Lower bounds from smaller clusters, for α K⁻ K⁻ π⁻

Four point charges move in continuous three-dimensional space, with H = Σ pᵢ²/2mᵢ + Σᵢ<ⱼ qᵢqⱼ/rᵢⱼ and ħ = 1. Particles 1 to 4 are α, K⁻, K⁻, π⁻, with charges +2, −1, −1, −1 and masses 35.28, 4.672, 4.672, 1.321 in muon masses, so that energies are in muonic hartree. Only Coulomb forces act, and nothing decays. E is the bottom of the spectrum, at zero total momentum, with identical particles symmetric in space. Labels such as 12 name groups of particles. Bound E by splitting H.

Bounds are rounded outwards (lower ones down, upper ones up). Gaps, and percentages of them, come from the printed numbers.

If H is split into pieces, E is at least the sum of their ground energies. An attraction −g/r with kinetic energy νk²/2, where the momentum k is conjugate to the separation, has the ground energy −g²/(2ν). An isolated pair has ν = 1/mᵢ + 1/mⱼ:
attracting pairs | g | ν | energy alone
12, 13 | 2 | 1/35.28 + 1/4.672 | −8.251
14 | 2 | 1/35.28 + 1/1.321 | −2.547

Drop the repulsions (23, 24, 34) and divide each particle's kinetic energy equally among its attractions. Rounded down, the pairs get ν₁₂ = ν₁₃ = 0.2234; ν₁₄ = 0.7664, so E ≥ −½[2 × 4/0.2234 + 4/0.7664] ≥ −20.515. Better, particle 1 gives 0.5 to 12 and 0.5 to 13. Then ν₁₂ = ν₁₃ = 0.2282; ν₁₄ = 0.7570, and E ≥ −½[2 × 4/0.2282 + 4/0.7570] ≥ −20.171.

At zero total momentum p₁ can be eliminated, and any combination Σcₙpₙ with cⱼ − cᵢ = 1 (and c₁ = 0) is conjugate to the separation of i and j. A semidefinite program picks
k₁₂ = p₂ + 0.059p₃ + 0.086p₄, ν₁₂ = 0.241
k₁₃ = 0.059p₂ + p₃ + 0.086p₄, ν₁₃ = 0.241
k₁₄ = 0.008p₂ + 0.008p₃ + p₄, ν₁₄ = 0.781
To three decimals, Σνk² is 0.242p₂² + 0.242p₃² + 0.785p₄² + 0.057p₂·p₃ + 0.056p₂·p₄ + 0.056p₃·p₄, and twice the kinetic energy is 0.242p₂² + 0.242p₃² + 0.785p₄² + 0.057p₂·p₃ + 0.057p₂·p₄ + 0.057p₃·p₄. Unrounded, the latter minus the former is positive semidefinite. So E ≥ −½[2 × 4/0.241 + 4/0.781] ≥ −19.159.

A triple can also keep part of a repulsion. Each takes a positive part of the kinetic form, which fixes its three ν (rounded here, with their shares of the isolated values; the rest of each is spent in triples that lack that pair). Its energy is at least inf (hφ)/φ for its Hamiltonian h and any φ > 0 (Barta). Here log φ is a polynomial of 255 terms in compactified distances, and Bernstein expansions verify the infimum. With optimized shares:
123: potential −1.64/r₁₂ − 1.64/r₁₃ + 1/r₂₃, with ν₁₂ = 0.1915 (79%), ν₁₃ = 0.1915 (79%), ν₂₃ = 0.3220 (75%). Its pair 12 alone would have −7.022, and the triple is above −9.4550.
124 (and likewise 134): potential −0.36/r₁₂ − 1/r₁₄ + 1/r₂₄, with ν₁₂ = 0.05089 (21%), ν₁₄ = 0.39267 (50%), ν₂₄ = 0.38566 (40%). Its pair 12 alone would have −1.273, and the triple is above −1.2895.
So E ≥ −9.4550 − 2 × 1.2895 ≥ −12.034.

From above, the separately calculated fragments 123 + 4 give E ≤ −11.928, which 200 correlated Gaussians don't improve. Relative to that energy:
pieces | E ≥ | gap | seconds
pairs, equal shares | −20.515 | 72% | –
pairs, tuned shares | −20.171 | 69% | –
pairs, mixed momenta | −19.159 | 61% | 0.04
triples | −12.034 | 0.89% | 42
Thus −12.034 ≤ E ≤ −11.928, from the row for triples. Triples close 99% of the gap that pairs leave.

The rest is uncertified. The triples' own trial energies add up to −11.978, so up to about 53% of their gap comes from bounding them, and the rest from the splitting. With the repulsions dropped, the best triples would give about −19.1. The last column is the loss, relative to |E|, of the best splitting without that triple and its copies.
triple | loss without it
123 | 38%
124 (×2) | 21%